An electron in a spherical cavity with a metal wall: local-energy bounds

In effective atomic units, H = −½∇² − 2/(16 − r²) acts in the 3D continuum region r < 4, with ψ = 0 at r = 4. The potential is the attraction to the electron's image in the grounded wall. Bound E, the lowest level with ℓ = 1, from both sides. Levels are counted within that sector.

Bounds are rounded outwards (lower ones down, upper ones up). Gaps come from the printed numbers.

Put r = 4x and write the radial function as r f(x). On 0 < x < 1,
  Hf = [−(x − x³)f″ − (4 − 4x²)f′ − 4x f]/(32x − 32x³).
The boundary condition is f(1) = 0. If f > 0 inside, E lies between the extremes of the local energy e = Hf/f (Barta). For e to stay finite, f needs f′(0) = 0 and f″(1) = −2f′(1).

Degree 3 allows:
  f = (1 − x)(1 + x − x²) = 1 − 2x² + x³,
  f′ = −4x + 3x²,
  f″ = −4 + 6x,
  (32x − 32x³)·Hf = 16x − 18x² − 12x³ + 14x⁴,
  e = (8 + 7x)/(16 + 32x − 16x³).
Expand both polynomials in x^j(1 − x)^(3 − j):
j | numerator | denominator | ratio
0 | 8 | 16 | 0.500
1 | 31 | 80 | 0.388
2 | 38 | 112 | 0.339
3 | 15 | 32 | 0.469
The denominators are positive, so f has no other zero and e is a weighted mean of the ratios. Rows 2 and 0 prove 0.339 ≤ E ≤ 0.500. Subdivision sharpens that to 0.382 ≤ E ≤ 0.500, with e least near x = 0.54.

Degree 7 does better:
  f = (1 − x)(118 + 118x − 78x² − 77x³ + 19x⁴ + 26x⁵ − 9x⁶) = 118 − 196x² + x³ + 96x⁴ + 7x⁵ − 35x⁶ + 9x⁷,
  f′ = −392x + 3x² + 384x³ + 35x⁴ − 210x⁵ + 63x⁶,
  f″ = −392 + 6x + 1152x² + 140x³ − 1050x⁴ + 378x⁵,
  (32x − 32x³)·Hf = 1488x − 18x² − 3864x³ − 266x⁴ + 4194x⁵ − 378x⁶ − 1750x⁷ + 594x⁸,
  e = (744 + 1479x + 282x² − 1048x³ − 281x⁴ + 297x⁵)/(1888 + 3776x + 640x² − 2480x³ − 928x⁴ + 720x⁵ + 272x⁶ − 144x⁷).
Expand both polynomials in x^j(1 − x)^(7 − j):
j | numerator | denominator | ratio
0 | 744 | 1888 | 0.394068
1 | 6687 | 16992 | 0.393538
2 | 24780 | 62944 | 0.393683
3 | 48587 | 123440 | 0.393608
4 | 53967 | 137152 | 0.393483
5 | 33795 | 85744 | 0.394138
6 | 11051 | 28080 | 0.393554
7 | 1473 | 3744 | 0.393429
Rows 7 and 5, rounded outwards, prove 0.393429 ≤ E ≤ 0.394139.

The next level in the sector is Δ ≈ 1.21 higher. Polynomials fitted to flatten e about a numerical solution's energy, checked exactly, give:
degree | lower | upper | gap/Δ | seconds
5 | 0.3925 | 0.3950 | 0.0021 | 0.009
7 | 0.393669 | 0.393708 | 3.2e-5 | 0.01
9 | 0.39368778 | 0.39368816 | 3.1e-7 | 0.01

At E ≈ 0.3937 the eigenfunction's series begins 1 − 1.66x² + 0.841x⁴, and f/118 begins 1 − 1.66x² + 0.00847x³ + 0.814x⁴ + 0.0593x⁵. The printed f of degree 7 has ⟨r⟩ ≈ 2.460, against 2.460 for the eigenfunction (both uncertified). Its bounds are 5.9e-4 Δ apart, while its mean energy agrees with E to 1e-8 Δ.

The sector's lowest level of H + gr² is concave in g, with slope ⟨r²⟩. Local-energy bounds put it above 0.400126 at g = 0.001, above 0.387234 at g = −0.001 and below 0.393688 at g = 0. The two chords give 6.438 ≤ ⟨r²⟩ ≤ 6.454.